Certified bond orders and charges of a C₉H₉ anion with one hexagon in the Pariser–Parr–Pople model

The neutral parent is C₉H₉, with the SMILES [CH2]C(=C)c1ccccc1. Its nine carbons, numbered in that order, have one π orbital each, and the nine bonds are 1–2–3, 4–5–6–7–8–9, 2–4 and 4–9. The Hamiltonian is H = −t Σ hᵢⱼ + U Σ nᵢ↑nᵢ↓ + Σ Vᵢⱼ(nᵢ − 1)(nⱼ − 1), where hᵢⱼ = Σσ (c†ᵢσ cⱼσ + h.c.) hops along a bond. Here t = 2.4 eV and U = 11.26 eV. The geometry is idealized as flat, with bonds of 1.4 Å, regular rings, radial bonds from the rings and 120° angles in the chains; 1–2–4–5 is trans. The last sum has each pair of atoms once. At r Å apart, Vᵢⱼ is Ohno's form U/√(1 + (Ur/14.4)²) rounded to 0.01 eV, which at the shortest distances gives 7.59 eV at 1.40 Å, 5.25 eV at 2.425 Å and 4.68 eV at 2.80 Å.

Consider the lowest state of this finite lattice model with 10 π electrons and total spin S = Sᶻ = 0, or the equal mixture if there are several. We bound its expectation values of 12 local operators X, such as h₅₆, n₁, n₄↑n₄↓ and S₅·S₆. A bond's order is ⟨hᵢⱼ⟩/2.

Bounds are rounded outwards (lower ones down, upper ones up, after a tiny safety margin that can shift even round values). Ratios and percentages come from the printed numbers.

The Hückel levels are ±5.266, ±3.817, ±2.400, ±1.945 and 0 eV, so 10 free electrons close a shell below a gap of 1.945 eV. Atom by atom, the frontier orbitals are (0.71, 0, −0.71, 0, 0, 0, 0, 0, 0) at 0 eV and (0.33, −0.27, 0.33, −0.45, 0.32, 0.19, −0.47, 0.19, 0.32) at 1.945 eV. A Lanczos vector of spin 0 over 15,876 determinants shows that the lowest singlet has ⟨H⟩ ≤ −9.8132 eV, against −8.6478 eV for the best determinant found, a correlation energy of 1.1654 eV. So that singlet's ⟨X⟩ lies between the least and greatest values over all moments that obey its ceiling on ⟨H⟩, make ⟨A†B⟩ a positive semidefinite matrix, and have ⟨A†Z⟩ = 0 for Z = Σnᵢ − 10 and the total Sᶻ and S⁺. They are also invariant under spin rotations and the symmetry (1↔3, 5↔9, 6↔8). A and B run over 1, cᵢσ, nᵢ, nᵢ↑nᵢ↓, cᵢ↑cᵢ↓ and the spins Sᵢ and the families below, together with adjoints, spin-rotated images and i ↔ j.

level | added | moments | ⟨H⟩ ≥ | room under the ceiling | room/correlation energy | seconds for all X
1 | nᵢ↓cᵢ↑ on the 9 atoms | 216 | −13.7611 | 3.9479 | 339% | 2.2
2 | c†c and cc on all 36 pairs (the D, Q and G conditions) | 1131 | −10.1540 | 0.3408 | 29% | 72
3 | Sᶻᵢcⱼ↑ + S⁻ᵢcⱼ↓ on the 9 bonds; nᵢcⱼ↑ on the 9 bonds; c†ⱼ↓cᵢ↑cᵢ↓ on the 9 bonds | 1852 | −10.0776 | 0.2644 | 23% | 140
4 | stationarity conditions, ⟨[H, A†B]⟩ = 0, true of any eigenstate, for A and B of the form cᵢ↑ or nᵢ↓cᵢ↑ | 1909 | −10.0771 | 0.2639 | 23% | 140

Each end of each interval on ⟨X⟩ has its own verified certificate.

X | free electrons | level 1 | level 2 | level 3 | level 4 | symmetry-averaged trial state
h₁₂ | 1.323 | [0.10, 1.42] | [0.98, 1.37] | [1.017, 1.358] | [1.051, 1.330] | 1.246
h₂₄ | 0.700 | [−0.83, 1.88] | [0.26, 1.12] | [0.333, 1.074] | [0.490, 0.906] | 0.715
h₄₅ | 1.249 | [0.03, 1.42] | [0.92, 1.32] | [0.951, 1.301] | [1.001, 1.253] | 1.173
h₅₆ | 1.350 | [0.04, 1.92] | [0.93, 1.51] | [0.987, 1.488] | [1.031, 1.420] | 1.316
h₆₇ | 1.323 | [0.12, 1.42] | [0.97, 1.37] | [1.019, 1.356] | [1.046, 1.321] | 1.260
h₅₆ − h₂₄ | 0.650 | [−1.10, 2.30] | [0.07, 1.06] | [0.130, 0.986] | [0.285, 0.828] | 0.601
n₁ | 1.500 | [0.71, 1.89] | [1.15, 1.57] | [1.184, 1.550] | [1.222, 1.486] | 1.428
n₄ | 1.000 | [0.17, 1.85] | [0.65, 1.22] | [0.679, 1.176] | [0.839, 1.070] | 0.894
n₁↑n₁↓ | 0.562 | [−0.01, 0.89] | [0.19, 0.58] | [0.226, 0.570] | [0.252, 0.530] | 0.451
n₄↑n₄↓ | 0.250 | [−0.01, 0.88] | [0.04, 0.34] | [0.060, 0.315] | [0.098, 0.268] | 0.166
S₂·S₄ | −0.046 | [−0.68, 0.68] | [−0.23, 0.07] | [−0.196, 0.039] | [−0.185, 0.034] | −0.061
S₅·S₆ | −0.171 | [−0.67, 0.67] | [−0.35, −0.11] | [−0.334, −0.125] | [−0.326, −0.131] | −0.232

Level 2 proves that bond 5–6 has a higher order than 2–4 and that atom 1 has a negative π charge. No level proves that the interaction lowers ⟨n₄↑n₄↓⟩, that the interaction lowers ⟨S₅·S₆⟩ or that atom 4 has a positive π charge, as in the trial state. Subtracting level 4's intervals of h₅₆ and h₂₄ would give [0.125, 0.930], 1.48 times as wide as bounding the difference itself. Stationarity narrows the intervals by 7% for S₅·S₆ up to 54% for n₄.

A worse trial state raises the ceiling. At level 3 the interval for h₂₄ then grows like this:

ceiling raised by | room | interval | width/√room
0 | 0.2644 | [0.333, 1.074] | 1.4
0.3 | 0.5644 | [0.155, 1.234] | 1.4
0.8 | 1.0644 | [−0.064, 1.412] | 1.4
4 | 4.2644 | [−0.878, 1.897] | 1.3

From the first row to the third, the width goes as the room to the power 0.49, near the ½ expected if the least energy at fixed ⟨X⟩ is quadratic in ⟨X⟩.